Raising a lower bound one Pauli string at a time: 10 electrons in 10 orbitals of the molecule C=[Si]=C with its C1–Si and Si–C3 bonds stretched to 2.80 Å

The molecule C₂H₄Si (SMILES C=[Si]=C, with its heavy atoms numbered from the left), with its C1–Si and Si–C3 bonds stretched from 1.75 to 2.80 Å. Bond lengths in Å: C1–H5 1.08. We keep 10 electrons in 10 localized RHF/6-31G* orbitals, and freeze the other 20. Filled in the mean field: 1 = sp(C1), 2 = sp(C3), 3 = σ(C1–H5), 4 = p(Si), 5 = s(Si). Empty: 6 = pz(Si), 7 = p(C3), 8 = p(C1), 9 = p′(Si), 10 = σ*(C1–H5).

We keep only the states in which each of the orbital pairs (1, 8), (2, 7), (3, 10) and (5, 6) holds one up and one down electron. Orbital 4 stays full. Orbital 9 stays empty. Each electron is then a qubit, which is 0 in the first orbital of its pair and 1 in the second. Qubits 1, 2, 3 and 4 are the pairs' up electrons, and 5, 6, 7 and 8 their down electrons. Leaving out states can only raise the energy, so a lower bound for these qubits is not one for the whole active space. In Pauli strings, with rounded coefficients in millihartree and without its constant or any very small terms, H is defined as the average of this sum and its image under the exchange of qubits 1 ↔ 5, 2 ↔ 6, 3 ↔ 7 and 4 ↔ 8:
−4 X1 − 185 Z1 + 4 X2 − 194 Z2 − 10 X3 − 874 Z3 − 6 X4 − 295 Z4 + 2 X1X3 − 7 X1X4 + 2 X1Z4 + 5 Z1X4 + 2 Z1Z4 + 60 X1X5 + 42 Z1Z5 + 2 X1X7 − 11 Z1X7 − 10 Z1Z7 − 9 X1X8 + 2 X1Z8 + 5 Z1X8 + 2 Z1Z8 + 7 X2X4 − 2 X2Z4 + 5 Z2X4 + 2 Z2Z4 + 60 X2X6 + 42 Z2Z6 + 9 X2X8 − 2 X2Z8 + 5 Z2X8 + 2 Z2Z8 + 6 X3X4 − 2 Z3X4 + 156 X3X7 + 17 X3Z7 + 15 Z3Z7 + 6 X3X8 − 2 Z3X8 + 84 X4X8 − 10 X4Z8 + 9 Z4Z8

E₀ is the lowest eigenvalue of this H. Its energy is linear in the moments, the expectation values of Pauli strings. As H is real, we can take the state to be real, so that strings with an odd number of Y's have moment zero. We also average the state over the exchange, so that a string and its image have the same moment. Minimizing ⟨H⟩ over all values of the moments that meet a chosen set of necessary conditions is a semidefinite program, and gives a lower bound (the moment or sum-of-squares hierarchy, or bootstrap).

The conditions that we impose are:
- Box bounds: every moment is within ±1.
- The square O†O has ⟨O†O⟩ ≥ 0 for every real combination O of the operators in a chosen basis, so that their moment matrix ⟨A†B⟩ is positive semidefinite. The basis can hold 1 and any string on one or two qubits, times i if it has an odd number of Y's. Products follow from X² = Y² = Z² = 1, XY = iZ, YZ = iX and ZX = iY. A moment enters the program when it first appears in H or in a condition, so a larger basis can bring new unknowns. So we test a candidate on the known part of its matrix, leaving out the operators whose products with it are new moments.

This H is small enough to diagonalize, so we do that first. To make a trial state, we take the main kets of the exact lowest state, and optimize and round their amplitudes. This trial state, which we don't normalize, gives an upper bound. Its kets give the qubits in order, with Z = 1 on 0 and Z = −1 on 1.
ψ = 200|00000000⟩ − 31|10001000⟩ − 31|01000100⟩ − 29|00010001⟩ − 18|00100010⟩ + 5|11001100⟩ + 4|10011001⟩ + 4|01010101⟩ + 3|10101010⟩ + 3|01100110⟩ + 2|00110011⟩
Its energy is U ≈ −1486.057, and its correlation energy, counted from its first ket, is 44. By the gap we mean U minus the lower bound, and by a gain or loss a rise or fall of the lower bound. We also use E₀ to judge our progress and decide when to stop.

We start with these operators in the basis:
Basis: 1, X1, Z1, X2, Z2, X3, Z3, X4, Z4, X5, Z5, X6, Z6, X7, Z7, X8, Z8
The bound is then −1808.

At each step we look for single operators or small groups that would rule out the current minimizer, and shortlist them, mainly by cheap estimates that use ψ. We try each candidate by solving again, and keep the one that raises the bound most per operator. Those that we show or work through are picked afterwards: the winner, and a sample that favours large gains and violations. Choices are made before rounding, and ties or very near ties are broken arbitrarily. Gains, losses and computed bounds follow from the rounded gaps, so a very small gain or loss shows as zero. Moments, matrix entries, weights and other diagnostics are each rounded from unrounded values, so they can disagree in the last digits, or show as zero when small. Numbers are computed in floating point unless they are called proved. Proved bounds are rounded outwards, and the windows between them come from the printed numbers, as do percentages. By the minimizer we mean the optimal moments, taken near their analytic centre if they aren't unique.

The dual solution is a certificate: it writes ⟨H⟩ as the bound plus nonnegative terms, such as weighted squares. A term's slack is its value in ψ, so the slacks add up to the gap and show where the bound, or ψ, falls short. In a tight certificate, an operator's square can therefore have a large weight only if the operator nearly annihilates ψ. A certificate's split into squares isn't unique, so squares that we quote in different places can come from different splits. In tables, O combines the new operators, and perhaps some already in the basis, so that its square has a negative average at the minimizer.

Step 1. The gap is 322. We try 29 candidates, and show 10.
The off-diagonal moments that lower the minimizer's energy most, relative to ψ, are ⟨X3X7⟩ = −1.00 (−0.18 in ψ; coefficient 156 in ⟨H⟩, counting every term with this moment), ⟨X4X8⟩ = −1.00 (−0.28 in ψ; coefficient 84 in ⟨H⟩) and ⟨X2X6⟩ = −1 (−0.30 in ψ; coefficient 60 in ⟨H⟩).
add | O | ⟨O†O⟩ | in ψ | gain
iY3 | X3 + 0.7 iY3 + 0.7 X7 | −0.82 | 0.35 | 143
iY7 | X7 + 0.7 X3 + 0.7 iY7 | −0.82 | 0.35 | 143
iX1Y5 | Z5 − 0.7 Z3 + 0.7 iX1Y5 | −0.75 | 0.24 | 33
X2X6 | Z2 − X2X6 − 1.4 | −1.6 | 0.44 | 51
iX2Y6 | Z6 + 0.7 iX2Y6 − 0.7 | −0.82 | 0.22 | 31
X2Z6 | X2 + 0.7 X6 − 0.7 X2Z6 | −0.82 | 0.22 | 31
iY2X6 | Z2 + 0.7 iY2X6 − 0.7 | −0.82 | 0.22 | 31
X3X7 | Z3 − X3X7 − 1.4 | −1.6 | 0.71 | 142
iY3X7 | Z3 + 0.7 iY3X7 − 0.7 | −0.82 | 0.35 | 142
Z4X8 | X8 + 0.7 X4 − 0.7 Z4X8 | −0.82 | 0.24 | 70
We keep iY3. To see why iY3 and X3 go together, note that iY3|00000000⟩ = −X3|00000000⟩. So this ket of ψ is annihilated by iY3 + X3. Its square averages to 0.032 in ψ, against 1.0 for iY3 alone. The new certificate has iY3 in the square of X3 + 0.98 iY3 + 0.19 X7 − 0.03 + …, with weight 418.

If a square averages to −v at the minimizer, forcing it up to zero should raise the bound by about kv²/2, where k is its stiffness. A new operator often gains more than that, since it allows other squares too. One extra solve gives the stiffness of every square: 1/k = gᵀ(∇²Φ)⁻¹g, where g is the gradient of that average with respect to the independent moments, and Φ = −μ Σ log det is the interior-point solver's barrier, summed over the blocks and scalar inequalities, at the central path's point with μ = gap/200. These estimates can be a poor guide, so we leave them out of a step's table, or its set of worked examples, if that has an estimate far above the gap.

Step 2. The gap is 178.7. We try 29 candidates, and show 9.
Terms with most slack, taking at most one from each block: the square of X4 + X8 − 0.15 X1 + 0.15 X2 + … with weight 41 has 62.
Off the diagonal, the energy is lowered most by ⟨X4X8⟩ = −1.00 (−0.28 in ψ; coefficient 84 in ⟨H⟩), ⟨X1X5⟩ = −1 (−0.30 in ψ; coefficient 60 in ⟨H⟩) and ⟨X2X6⟩ = −1 (−0.30 in ψ; coefficient 60 in ⟨H⟩).
The minimizer has ⟨X4X8⟩ = −1.00 (−0.28 in ψ; coefficient 84 in ⟨H⟩) and ⟨Z2Z8⟩ = 1.00. For O = Z4 − 0.7 Z6 + 0.7 iY4X8,
⟨O†O⟩ = 1.98 − 1.4⟨Z2Z8⟩ + 1.4⟨X4X8⟩ = 1.98 − 1.40 − 1.40 = −0.82, against 0.31 in ψ.
Adding iY4X8 would bring in the new moments ⟨Y4Y8⟩ and ⟨Y3Y4X8⟩, and give the enlarged matrix the lowest eigenvalue −0.56, whose eigenvector's square has stiffness 3200, which suggests a gain of 502, except that a gain can't exceed the gap. It gains 70.4.
Other candidates:
add | O | ⟨O†O⟩ | in ψ | gain
Y1Y2, Z1Z2 | Z1Z2 − 0.7 Z1 − 0.7 Y1Y2 | −0.82 | 0.65 | 1.1
iY1X5 | Z1 − 0.7 Z2 + 0.7 iY1X5 | −0.82 | 0.28 | 31.3
iX2Y6 | Z6 + 0.7 iX2Y6 − 0.7 | −0.82 | 0.22 | 31.1
iY2X6 | Z2 + 0.7 iY2X6 − 0.7 | −0.82 | 0.22 | 31.1
Y2Y6, Z2Z6 | Z2Z6 − 0.7 Z2 − 0.7 Y2Y6 | −0.82 | 0.22 | 50.9
X4X8 | Z4 − X4X8 − 1.4 | −1.6 | 0.48 | 71.9
iX4Y8 | Z8 − 0.7 Z2 + 0.7 iX4Y8 | −0.82 | 0.31 | 70.4
X4Z8 | X4 + 0.7 X8 − 0.7 X4Z8 | −0.82 | 0.24 | 70.6
We keep X4X8.

Step 3. The gap is 106.8. We try 29 candidates, and show 9.
(a) The minimizer has ⟨X2X6⟩ = −1.00 (−0.30 in ψ; coefficient 60 in ⟨H⟩) and ⟨Z2⟩ = 1.00. For O = Z2 − X2X6 − 1.4,
⟨O†O⟩ = 3.96 − 2.8⟨Z2⟩ + 2.8⟨X2X6⟩ = 3.96 − 2.80 − 2.80 = −1.64, against 0.44 in ψ.
Adding X2X6 would bring in 7 new moments, and give eigenvalue −0.48 and stiffness 2700, so we expect 311, except that a gain can't exceed the gap. It gains 44.8.
(b) For O = Z6 + 0.7 iX2Y6 − 0.7,
⟨O†O⟩ = 1.98 + 1.4⟨X2X6⟩ − 1.4⟨Z2⟩ = 1.98 − 1.40 − 1.40 = −0.82, against 0.22 in ψ.
Adding iX2Y6 would bring in the new moments ⟨Y2Y6⟩ and ⟨X2Y3Y6⟩, and give eigenvalue −0.56 and stiffness 350, so we expect 55. It gains 27.5.
Gains from other candidates: X1X5 → 44.6; X2Z6 → 27.5; iY2X6 → 27.5; iX4Y8 → 0.2; iY4X8 → 0.2; Y5Y6 and Z5Z6 → 0.9; iY5Z6 → 16.6.
We keep X2X6.

Step 4. The gap is 62.0. We try 29 candidates, and show 7.
Terms with most slack: the square of X1 + X5 − 0.07 X4 − 0.07 X8 + … with weight 30 has 42.
Off the diagonal, the energy is lowered most by ⟨X1X5⟩ = −1.00 (−0.30 in ψ; coefficient 60 in ⟨H⟩), ⟨X2X8⟩ = −0.97 (0.00 in ψ; coefficient 9 in ⟨H⟩) and ⟨X1X8⟩ = 0.82 (0.00 in ψ; coefficient −9 in ⟨H⟩).
The minimizer has ⟨X2X8⟩ = −0.97 (0.00 in ψ; coefficient 9 in ⟨H⟩) and ⟨Z1Z8⟩ = 0.95. For O = X4 + 0.7 X6 + 0.7 iY4Z5,
⟨O†O⟩ = 1.98 + 1.4⟨X2X8⟩ − 1.4⟨Z1Z8⟩ = 1.98 − 1.36 − 1.33 = −0.71, against 0.70 in ψ.
Adding iY4Z5 would bring in the new moments ⟨Y1Y8⟩, ⟨Z1X4Z8⟩ and ⟨Z1Y7Y8⟩, and give eigenvalue −0.42 and stiffness 30, so we expect 2.6. It gains 6.8.
Other candidates:
add | O | ⟨O†O⟩ | in ψ | gain
X1X5 | Z1 − X1X5 − 1.4 | −1.6 | 0.44 | 44.6
iY1X5 | Z1 + 0.7 iY1X5 − 0.7 | −0.81 | 0.22 | 27.6
X2X4 | X2X4 + 0.9 X2X6 + 0.9 X4X8 | −2.1 | 2.7 | 1.1
iZ3Y4 | X4 + 0.7 X6 + 0.7 iZ3Y4 | −0.71 | 0.66 | 6.9
iY4Z8 | X4 + 0.7 X6 + 0.7 iY4Z8 | −0.78 | 0.58 | 8.5
X6X8 | X6X8 + 0.9 X2X6 + 0.9 X4X8 | −2.1 | 2.7 | 1.1
We keep X1X5.

Step 5. The gap is 17.42. We try 29 candidates, and show 12.
Terms with most slack: the square of X4 + X8 − 0.46 X1 − 0.46 X5 + … with weight 4.4 has 9.3.
(a) The minimizer has ⟨X1X8⟩ = 0.97 (0.00 in ψ; coefficient −9 in ⟨H⟩) and ⟨Z4⟩ = 0.96. For O = X4 + 0.7 iY4 − 0.7 X5,
⟨O†O⟩ = 1.98 − 1.4⟨Z4⟩ − 1.4⟨X1X8⟩ = 1.98 − 1.34 − 1.36 = −0.72, against 0.64 in ψ.
Adding iY4 would bring in the new moment ⟨Y3Y4⟩, and give eigenvalue −0.46 and stiffness 97, so we expect 10. It gains 14.26.
(b) The minimizer has ⟨X1X2X5X6⟩ = 1.00 (0.09 in ψ; coefficient 0 in ⟨H⟩) and ⟨Z1⟩ = 0.94. For O = X1X5 + 0.7 iY1X5 − 0.7 X2X6,
⟨O†O⟩ = 1.98 − 1.4⟨Z1⟩ − 1.4⟨X1X2X5X6⟩ = 1.98 − 1.32 − 1.40 = −0.74, against 0.52 in ψ.
Adding iY1X5 would bring in the new moments ⟨Y1Y5⟩ and ⟨Y1Y3X5⟩, and give eigenvalue −0.50 and stiffness 2.8, so we expect 0.35. It gains 0.92. The new minimizer satisfies this square mainly by moving ⟨X1X2X5X6⟩ from 1.00 to 0.16.
Gains from other candidates: iY8 → 14.26; iX1Y2 → 1.16; X1X3 and iX1Y3 → 0.10; iX1Y8 → 2.02; X2X4 → 1.11; iY4X6 → 1.98; iY4Z8 → 11.65; iZ4Y8 → 11.65; iZ5Y8 → 5.38; X6X8 → 1.11.
We keep iY4. Note that iY4|00000000⟩ = −X4|00000000⟩. So this ket of ψ is annihilated by iY4 + X4. Its square averages to 0.081 in ψ, against 1.0 for iY4 alone. The new certificate has iY4 in the square of X4 + 0.95 iY4 + 0.3 X8 − 0.04 Z4 + …, with weight 132.

Step 6. The gap is 3.16. We try 30 candidates, and show 7.
Terms with most slack: the square of X4 + 0.95 iY4 + 0.87 X3 + 0.85 iY3 + … with weight 8.7 has 1.2.
(a) The minimizer has ⟨X1X4X5X8⟩ = −0.63 (0.08 in ψ; coefficient 0 in ⟨H⟩), ⟨Z4⟩ = 0.95, ⟨X4X8⟩ = −0.30 and ⟨X1Z4X5⟩ = −0.50. For O = X4X8 + 0.9 iY4X8 + 0.7 X1X5 + 0.5 Z4,
⟨O†O⟩ = 2.55 − 1.8⟨Z4⟩ + 1.4⟨X1X4X5X8⟩ + 0.9⟨X4X8⟩ + 0.7⟨X1Z4X5⟩ = 2.55 − 1.71 − 0.88 − 0.27 − 0.35 = −0.66, against 0.48 in ψ.
Adding iY4X8 would bring in the new moments ⟨Y4Y8⟩ and ⟨Y3Y4X8⟩, and give eigenvalue −0.48 and stiffness 58, so we expect 6.7, except that a gain can't exceed the gap. It gains 1.18.
(b) For O = X4X8 + 0.8 iX4Y8 + 0.6 X1X5,
⟨O†O⟩ = 2 − 1.6⟨Z4⟩ + 1.2⟨X1X4X5X8⟩ = 2.00 − 1.52 − 0.76 = −0.28, against 0.56 in ψ.
Adding iX4Y8 would bring in the new moments ⟨Y4Y8⟩ and ⟨Y3X4Y8⟩, and give eigenvalue −0.48 and stiffness 58, so we expect 6.7, except that a gain can't exceed the gap. It gains 1.17.
Gains from other candidates: iX1Y2 → 0.03; iY1X2 → 0.03; X3Z7 → 0.67; iY5X6 → 0.03; X5Z8 → 0.31.
We keep iY4X8.

Step 7. The gap is 1.979. We try 29 candidates, and show 8.
Terms with most slack: the square of X3 + 0.98 iY3 + 0.85 Z3 − 1.36 + … with weight 12 has 1.1.
Off the diagonal, the energy is lowered most by ⟨X3X7⟩ = −0.187 (−0.178 in ψ; coefficient 156 in ⟨H⟩), ⟨X1X8⟩ = 0.05 (0.00 in ψ; coefficient −9 in ⟨H⟩), ⟨X2X8⟩ = −0.05 (0.00 in ψ; coefficient 9 in ⟨H⟩) and ⟨X1⟩ = 0.05 (0.00 in ψ; coefficient −4 in ⟨H⟩).
add | lowest eigenvector of the enlarged matrix | eigenvalue −v | eigenvector's square in ψ | k | kv²/2 | gain
iY8 | 0.6 X4 + 0.6 X8 + 0.4 iY4 + 0.4 iY8 + … | −0.0028 | 0.0020 | 14000 | 0.055 | 0.049
X1X2 | 0.5 X1X2 − 0.3 Z2 − 0.3 Z1 + 0.7 + … | −0.44 | 0.30 | 0.35 | 0.034 | 0.047
iX1Y2 | 0.8 Z2 + 0.5 iX1Y2 − 0.1 Z6 − 0.1 Z5 + … | −0.55 | 0.33 | 0.26 | 0.039 | 0.036
X1X6, iX1Y6, Y1Y6 | 0.7 X1X6 + 0.5 X1X5 + 0.3 Y1Y6 + 0.3 iX1Y6 + … | −0.47 | 0.35 | 0.29 | 0.032 | 0.251
X3Z7 | 0.8 X3 + 0.4 iY3 − 0.4 X3Z7 + 0.1 X7 + … | −0.021 | 0.0004 | 9200 | 2.0 | 0.636
X3X7 | 0.4 Z3 + 0.4 Z7 − 0.1 X3X7 − 0.8 + … | −0.021 | 0.0004 | 9200 | 2.0 | 0.636
iX4Y8 | 0.5 Z4 − 0.5 Z8 − 0.5 iX4Y8 + 0.5 iY4X8 + … | −0.0022 | 0.00033 | 3600 | 0.009 | 0.015
iX5Y6 | 0.8 Z6 + 0.5 iX5Y6 − 0.1 Z2 − 0.1 Z1 + … | −0.55 | 0.33 | 0.26 | 0.039 | 0.036
We keep X3Z7. Note that X3Z7|00000000⟩ = X3|00000000⟩. So this ket of ψ is annihilated by X3Z7 − X3. Its square averages to 0.032 in ψ, against 1.0 for X3Z7 alone. The new certificate has X3Z7 in the square of X3 + 0.57 iY3 − 0.41 X3Z7 + 0.18 X7 + …, with weight 31.

Step 8. The gap is 1.343. We try 30 candidates, and show 10.
Terms with most slack: the square of X3 + 0.99 iY3 − 0.74 X4 − 0.72 iY4 + … with weight 8.9 has 0.58.
Off the diagonal, the energy is lowered most by ⟨X1X8⟩ = 0.05 (0.00 in ψ; coefficient −9 in ⟨H⟩), ⟨X2X8⟩ = −0.05 (0.00 in ψ; coefficient 9 in ⟨H⟩) and ⟨X1X5⟩ = −0.308 (−0.302 in ψ; coefficient 60 in ⟨H⟩).
add | eigenvector | −v | in ψ | k | kv²/2 | gain
iX1Y2 | 0.8 Z2 + 0.5 iX1Y2 − 0.1 Z5 − 0.1 Z6 + … | −0.56 | 0.32 | 0.26 | 0.041 | 0.035
iY1X5 | 0.7 X1X5 + 0.5 iY1X5 − 0.4 X2X6 + 0.2 Z1 + … | −0.43 | 0.29 | 0.35 | 0.032 | 0.590
X2X5, iY2X5, Y2Y5 | 0.7 X2X5 + 0.5 X1X5 + 0.3 Y2Y5 + 0.3 iY2X5 + … | −0.47 | 0.35 | 0.29 | 0.032 | 0.253
X2X5, Y2Y5 | 0.7 X2X5 + 0.5 Y2Y5 + 0.3 X1X5 + 0.3 X2X6 + … | −0.48 | 0.33 | 0.22 | 0.025 | 0.198
iY3Z5 | 0.8 X3 + 0.4 iY3Z5 + 0.4 iY3 + 0.1 X7 + … | −0.020 | 0.018 | 6300 | 1.3 | 0.480
Z3Z5 | 0.6 Z3Z5 + 0.2 Z3 − 0.2 X1X5 − 0.8 + … | −0.043 | 0.022 | 2100 | 1.9 | 0.397
iX3Y7 | 0.9 Z7 + 0.2 iX3Y7 − 0.1 Z1 − 0.1 Z5 + … | −0.027 | 0.015 | 430 | 0.16 | 0.490
iY3X7 | 0.9 Z3 + 0.2 iY3X7 − 0.1 Z1 − 0.1 Z5 + … | −0.027 | 0.015 | 430 | 0.16 | 0.491
iX5Y6 | 0.8 Z6 + 0.5 iX5Y6 − 0.1 Z1 − 0.1 Z2 + … | −0.56 | 0.32 | 0.26 | 0.041 | 0.035
Z5Z8 | 0.7 Z8 − 0.6 Z5Z8 + 0.2 Z5 − 0.3 + … | −0.019 | 0.0036 | 470 | 0.085 | 0.089
We keep iY1X5. Note that iY1X5|00000000⟩ = −X1X5|00000000⟩. So this ket of ψ is annihilated by iY1X5 + X1X5. Its square averages to 0.094 in ψ, against 1.0 for iY1X5 alone. The new certificate has iY1X5 in the square of iY1X5 + 0.89 X1X5 − 0.82 Z7 + 0.62 Z3 + …, with weight 7.4.

Step 9. The gap is 0.753. We try 29 candidates, and show 8.
(a) The minimizer has ⟨X1X2⟩ = −0.99 (0.00 in ψ; coefficient 0 in ⟨H⟩) and ⟨Z1⟩ = 0.95. For O = X1 + 0.7 iY1 + 0.7 X2,
⟨O†O⟩ = 1.98 − 1.4⟨Z1⟩ + 1.4⟨X1X2⟩ = 1.98 − 1.33 − 1.39 = −0.74, against 0.65 in ψ.
Adding iY1 would bring in the new moments ⟨Y1Y3⟩, ⟨Y1Y4⟩ and ⟨Y1Y4X8⟩, and give eigenvalue −0.39 and stiffness 0.42, so we expect 0.032. It gains 0.267.
(b) For O = X1X5 + 0.7 iY1X5 + 0.7 X2X5,
⟨O†O⟩ = 1.98 − 1.4⟨Z1⟩ + 1.4⟨X1X2⟩ = 1.98 − 1.33 − 1.39 = −0.74, against 0.65 in ψ.
Adding X2X5 would bring in 12 new moments, and give eigenvalue −0.60 and stiffness 0.15, so we expect 0.027. It gains 0.229.
Gains from other candidates: X1X2 → 0.105; iY1X2 → 0.203; iY1Z3 → 0.233; iZ2Y6 → 0.245; X5X6 → 0.230; Z6Z8 → 0.057.
We keep iY1. Note that iY1|00000000⟩ = −X1|00000000⟩. So this ket of ψ is annihilated by iY1 + X1. Its square averages to 0.094 in ψ, against 1.0 for iY1 alone. The new certificate has iY1 in the square of X1 + 0.95 iY1 + 0.57 Z1 − 1.13 + …, with weight 2.8.

Step 10. The gap is 0.486. We try 29 candidates, and show 9.
Terms with most slack: the square of X4 + 0.96 iY4 + 0.28 X8 − 0.23 X3 + … with weight 115 has 0.32.
Off the diagonal, the energy is lowered most by ⟨X1X8⟩ = 0.025 (0.000 in ψ; coefficient −9 in ⟨H⟩), ⟨X2X8⟩ = −0.025 (0.000 in ψ; coefficient 9 in ⟨H⟩), ⟨X4Z8⟩ = 0.011 (0.000 in ψ; coefficient −10 in ⟨H⟩) and ⟨X4⟩ = 0.008 (0.000 in ψ; coefficient −6 in ⟨H⟩).
add | eigenvector | −v | in ψ | k | kv²/2 | gain
iY2 | 0.5 X2 + 0.5 iY2 + 0.4 Z3 + 0.4 Z7 + … | −0.10 | 0.030 | 1.7 | 0.009 | 0.037
iY2Z3 | 0.5 X2 + 0.5 iY2Z3 + 0.4 Z3 + 0.3 Z7 + … | −0.11 | 0.026 | 1.5 | 0.009 | 0.013
Z2Z4 | 0.7 Z4 − 0.5 Z2Z4 + 0.2 Z2 − 0.4 + … | −0.011 | 0.0025 | 790 | 0.048 | 0.040
iZ2Y6 | 0.6 X6 + 0.5 iZ2Y6 + 0.4 Z7 + 0.3 Z3 + … | −0.073 | 0.021 | 3.1 | 0.008 | 0.024
X2Z7 | 0.5 X2 − 0.5 X2Z7 + 0.4 Z7 − 0.5 + … | −0.089 | 0.024 | 1.7 | 0.007 | 0.004
iY2Z7 | 0.5 X2 + 0.5 iY2Z7 + 0.4 Z3 + 0.3 Z7 + … | −0.11 | 0.027 | 1.4 | 0.008 | 0.013
Z2Z8 | 0.7 Z8 − 0.6 Z2Z8 + 0.2 Z2 − 0.4 + … | −0.011 | 0.0024 | 800 | 0.048 | 0.040
Z4Z6 | 0.7 Z4 − 0.5 Z4Z6 + 0.2 Z6 − 0.4 + … | −0.011 | 0.0024 | 800 | 0.048 | 0.040
iY6Z7 | 0.5 X6 + 0.5 iY6Z7 + 0.4 Z7 + 0.3 Z3 + … | −0.11 | 0.026 | 1.5 | 0.009 | 0.013
We keep Z2Z4. The new certificate has Z2Z4 in the square of Z2 + 0.82 Z4 − 0.54 Z2Z4 − 1.33 + …, with weight 2.5.

Step 11. The gap is 0.446. We try 29 candidates, and show 9.
add | eigenvector | −v | in ψ | k | kv²/2 | gain
iY2 | 0.6 X2 + 0.5 iY2 + 0.4 Z3 + 0.4 Z7 + … | −0.082 | 0.023 | 2.3 | 0.008 | 0.021
iY6 | 0.6 X6 + 0.5 iY6 + 0.4 Z7 + 0.4 Z3 + … | −0.080 | 0.024 | 2.4 | 0.008 | 0.021
Z1Z5 | 0.5 Z1 − 0.5 Z1Z5 + 0.5 Z5 − 0.5 + … | −0.0029 | 0.00013 | 1300 | 0.005 | 0.028
iY2Z3 | 0.5 X2 + 0.4 iY2Z3 + 0.4 Z3 + 0.3 Z2 + … | −0.075 | 0.027 | 1.7 | 0.005 | 0.009
iZ2Y4, iY4Z6 | 0.6 X4 + 0.6 iY4 − 0.4 iY4Z6 + 0.3 iZ2Y4 + … | −0.00044 | 0.00080 | 24000 | 0.002 | 0.007
iZ2Y6 | 0.6 X6 + 0.5 iZ2Y6 + 0.4 Z7 − 0.3 Z8 + … | −0.063 | 0.017 | 4.1 | 0.008 | 0.012
Z3X4, X4Z7 | 0.6 X3 − 0.5 X4Z7 + 0.5 Z3X4 − 0.3 X3Z7 + … | −0.0017 | 0.00005 | 1300 | 0.002 | 0.001
Z4Z6 | 0.6 Z6 − 0.5 Z4Z6 + 0.4 Z2Z4 − 0.4 Z2 + … | −0.0035 | 0.00016 | 1900 | 0.012 | 0.009
iY6Z7 | 0.5 X6 + 0.4 iY6Z7 + 0.4 Z7 + 0.3 Z6 + … | −0.075 | 0.026 | 1.7 | 0.005 | 0.009
We keep Z1Z5. The new certificate has Z1Z5 in the square of Z1 + 0.82 iY1X5 − 0.73 Z1Z5 − 0.45 X1 + …, with weight 21.

With 11 operators added, the bound is −1486.475 and the gap is 0.418. We stop here, because little is left to gain in this way.

The sum-of-squares certificate for the conditions that we chose, rounded to rational numbers and verified in exact arithmetic, proves E₀ ≥ −1486.476. These are some of its main squares:
weight | operator | slack
448 | X3 + 0.96 iY3 + 0.17 X7 − 0.03 X3Z7 + … | 0.064
126 | X4 + 0.96 iY4 + 0.28 X8 + 0.19 + … | 0.269
35 | Z1 + 0.68 iY1X5 − 0.45 Z1Z5 − 0.79 + … | 0.021
27 | Z2 + 0.77 Z6 − 0.54 X2X6 − 1.9 + … | 0.008
17 | X1 + 0.95 iY1 + 0.3 X5 + 0.27 Z1Z5 + … | 0.014
8.0 | Z6 + 0.46 X4X8 − 0.44 Z8 − 0.65 + … | 0.006

With the trial state, we have proved −1486.476 ≤ E₀ ≤ −1486.057, a window of 0.419, or 1.0% of ψ's correlation energy. Our earlier diagonalization gave E₀ ≈ −1486.323, so the lower bound is off by 0.153 and the upper by 0.266.